A lower bound from overlapping impurity models for the cation of p-terphenyl in the Hubbard model

The neutral parent is C₁₈H₁₄, with the SMILES c1ccc(-c2ccc(-c3ccccc3)cc2)cc1. Its 18 carbons, numbered in that order, have one π orbital each, and the 20 bonds are 1–2–…–14, 15–16, 17–18, 1–18, 4–17, 5–16, 8–15 and 9–14. The Hamiltonian is H = −Σ tᵢⱼhᵢⱼ + U Σ nᵢ↑nᵢ↓, where hᵢⱼ = Σσ (c†ᵢσ cⱼσ + h.c.) hops along a bond. The hopping tᵢⱼ is 0.9 on 4–5 and 8–9, and 1 on the other bonds, with U = 3.

We bound E₀, the lowest energy of this finite lattice model with 17 π electrons, by writing H as small impurity models plus free electrons.

Bounds are rounded outwards (lower ones down, upper ones up). Gaps and their percentages come from the printed numbers.

The Hückel levels are ±2.302, ±2.121, ±1.855, ±1.410, ±1 (four times) and ±0.626, so 17 free electrons leave an open shell, with one in the orbital at −0.626. The best determinant found gives −12.375 and a matrix-product state of bond dimension 320 gives E₀ ≤ −14.575. The difference, 2.200, serves as the correlation energy.

Let P be the spin-summed density matrix of free electrons at a temperature τ. For τ = 0.7, the best of seven tried for single atoms, the chemical potential is −0.16 and the occupations, each rounded from its full value, are 1.91, 1.89, 1.84, 1.71, 1.54 (×4), 1.32, 0.49, 0.32 (×4), 0.19, 0.11, 0.07 and 0.06. In P, atom i is tied to just one other orbital, its bath fᵢ ∝ Σ Pᵢⱼcⱼ over j ≠ i. Since 3n↑n↓ = 1.5(n − 1)² + 1.5(n − 1), we take from H, for each atom, the two-orbital piece 1.5(nᵢ − 1)² − vΣσ(c†ᵢσfᵢσ + h.c.) + a(nᵢ − 1) + b(Σσ f†ᵢσfᵢσ − 1), with fᵢ normalized. What remains has no interaction, and the lowest energies of all the parts add up to a lower bound, although the fᵢ overlap. A piece's lowest energy is taken over all electron numbers. Below, fᵢ is row i of 100P, rounded and without its smallest entries, for the first of the equivalent atoms; v, a and b are tuned; and the slack is the piece's mean in the symmetry-averaged trial state less its bound.

atoms | fᵢ ∝ | v | a | b | energy ≥ | slack
1, 12 | 50c₂ + 50c₁₈ − 10c₄ | 0.53 | 0.63 | 0.36 | −0.5569 | 0.090
2, 11, 13, 18 | 50c₁ + 50c₃ − 11c₁₇ − 3c₅ | 0.62 | 0.51 | 0.27 | −0.7056 | 0.075
3, 10, 14, 17 | 50c₂ + 47c₄ − 11c₁₈ − 4c₆ − 4c₁₆ | 0.54 | 0.6 | 0.37 | −0.5705 | 0.084
4, 9 | 47c₃ + 47c₁₇ + 37c₅ − 10c₁ − 3c₇ − 3c₁₅ | 0.59 | 0.63 | 0.42 | −0.6530 | 0.110
5, 8 | 47c₆ + 47c₁₆ + 37c₄ − 9c₈ − 3c₂ − 3c₁₈ | 0.59 | 0.7 | 0.42 | −0.6587 | 0.117
6, 7, 15, 16 | 51c₇ + 47c₅ − 10c₁₅ − 4c₃ − 4c₁₇ − 3c₉ | 0.58 | 0.56 | 0.32 | −0.6376 | 0.086

The 18 pieces add up to at least −11.392. H's one-body matrix less theirs has eigenvalues e = −2.0433, −1.8613, −1.5226, −1.1945, −0.9054, −0.8061, −0.8004, −0.7961, −0.7959 (twice), −0.7949, −0.7931 (twice), −0.7494, −0.7186, −0.6459, −0.4719 and −0.3515, and the remainder is Σ e(n − 1) over those orbitals, plus (U/2)(17 − 18) = −1.5. With 17 electrons Σ e(n − 1) is at least −3.816, so E₀ ≥ −1.5 − 3.816 − 11.392 = −16.708. The 18 pieces' slacks add up to 1.614, which is 76% of the 2.133 between this and the upper bound.

With P unrounded, τ sets how far the baths reach. A piece can also be a bond with its baths (orthogonalized to it and each other), any one-body terms and tuned shares of U. Each bound is found and verified in about 0.1 s for atoms and 0.6 s for bonds, and gaps are shares of the correlation energy.

τ | neighbours' share of Σ Pᵢⱼ², i ≠ j | E₀ ≥ from 18 atoms | gap | E₀ ≥ from 20 bonds | gap
0.1 | 89% | −17.106 | 115% | −16.000 | 65%
0.2 | 90% | −17.198 | 119% | −15.900 | 60%
0.3 | 91% | −17.125 | 116% | −15.832 | 57%
0.5 | 95% | −16.819 | 102% | −15.660 | 49%
0.7 | 97% | −16.748 | 99% | −15.589 | 46%
1 | 99% | −16.822 | 102% | −15.620 | 48%
2 | 99.9% | −17.188 | 119% | −15.853 | 58%

At τ = 0.7, the 26 connected triples with their baths (up to six orbitals, 24 s) give E₀ ≥ −15.081, a gap of 23%. Without baths, the bounds and gaps are −24.004 (429%) for atoms, −21.100 (297%) for bonds, −17.701 (142%) for triples and −16.340 (80%) for connected sets of four. At best, −15.081 ≤ E₀ ≤ −14.575. At other U, the best of those temperatures give:

U | best determinant | E₀ ≤ | τ | E₀ ≥ from atoms | gap | τ | E₀ ≥ from bonds | gap
0.5 | −22.003 | −22.074 | 0.3 | −22.291 | 306% | 0.3 | −22.175 | 142%
1 | −20.005 | −20.288 | 0.3 | −20.827 | 190% | 0.3 | −20.521 | 82%
2 | −16.020 | −17.146 | 0.5 | −18.529 | 123% | 0.5 | −17.751 | 54%
4 | −9.968 | −12.542 | 1 | −15.384 | 110% | 1 | −13.809 | 49%
8 | −5.839 | −8.097 | 2 | −12.156 | 180% | 2 | −10.137 | 90%